Proving the ground-state spin of a seven-site cluster with 14 bonds as a hopping varies

The seven sites have one orbital each, and the 14 bonds are 1–2–…–7, 1–4, 1–6, 1–7, 2–5, 2–6, 2–7, 3–7 and 4–6. The Hamiltonian is H = −t Σ hᵢⱼ + Σ εᵢnᵢ + U Σ nᵢ↑nᵢ↓, where hᵢⱼ = Σσ (c†ᵢσ cⱼσ + h.c.) hops along a bond. Here t = 1 and U = 4, so energies are in units of t. The site energy εᵢ is 3 on site 6, and 0 elsewhere.

Let H(λ) be this Hamiltonian with the hopping on 2–5 multiplied by λ. E(S) is the finite model's lowest energy with four electrons and total spin S. Which spin is lowest at each point of 1 ≤ λ ≤ 2?

Lower bounds are rounded down, intervals where the spin is proved are rounded inwards, and those that contain a crossing outwards. Percentages come from the printed intervals.

Values on a grid prove nothing in between, but each E is a minimum of functions linear in λ, and so is concave. It therefore lies above the chord through any two lower bounds, between their points, and below the straight line ⟨H(λ)⟩ of any one trial state, whose slope is that state's hopping energy on the scaled bonds per unit λ. The lower bounds below come from verified Cholesky factorizations (the numbers of multiplets are 196 for S = 0 and 210 for S = 1; 0.2 s in all), and the lines from the lowest state at each point, rounded upwards.

λ | E(0) ≥ | line above E(0) | E(1) ≥ | line above E(1) | other spins ≥
1 | −7.2179 | −6.9956 − 0.2222λ | −7.0998 | −6.6505 − 0.4491λ | −4.5765
1.5 | −7.4037 | −6.6333 − 0.5135λ | −7.4000 | −6.2611 − 0.7591λ | −4.9090
1.52 | −7.4141 | −6.6171 − 0.5242λ | −7.4153 | −6.2414 − 0.7721λ | −4.9233
2 | −7.7257 | −6.1715 − 0.777λ | −7.8532 | −5.7894 − 1.0318λ | −5.2840

The lines above E(0) from λ = 1 and 1.5 meet at λ ≈ 1.24373, at a height of −7.2720. The nearest rival chord, under E(1), is at −7.2461 there and clears both ends too, so S = 0 on that whole interval. Between λ = 1.5 and 1.52, the chord under E(1) minus the line −6.6333 − 0.5135λ above E(0) goes from 0.00355 to −0.00148, which gives S = 0 from 1.5 up to 1.514. The points were chosen one at a time, each near the middle of a long stretch that was still open. Using every interval's chords and the lines from its two ends, they decide this much:

point added | proved | share of the range left open
1 and 2 | S = 0 on (1, 1.22); S = 1 on (1.76, 2) | 54%
1.5 | S = 0 on (1, 1.509); S = 1 on (1.535, 2) | 2.6%
1.52 | S = 0 on (1, 1.5141); S = 1 on (1.5165, 2) | 0.24%

The singlet and the triplet cross somewhere in 1.5141 ≤ λ ≤ 1.5165. At λ = 1.52 their lines' slopes are −0.5242 and −0.7721, so raising λ favours the triplet.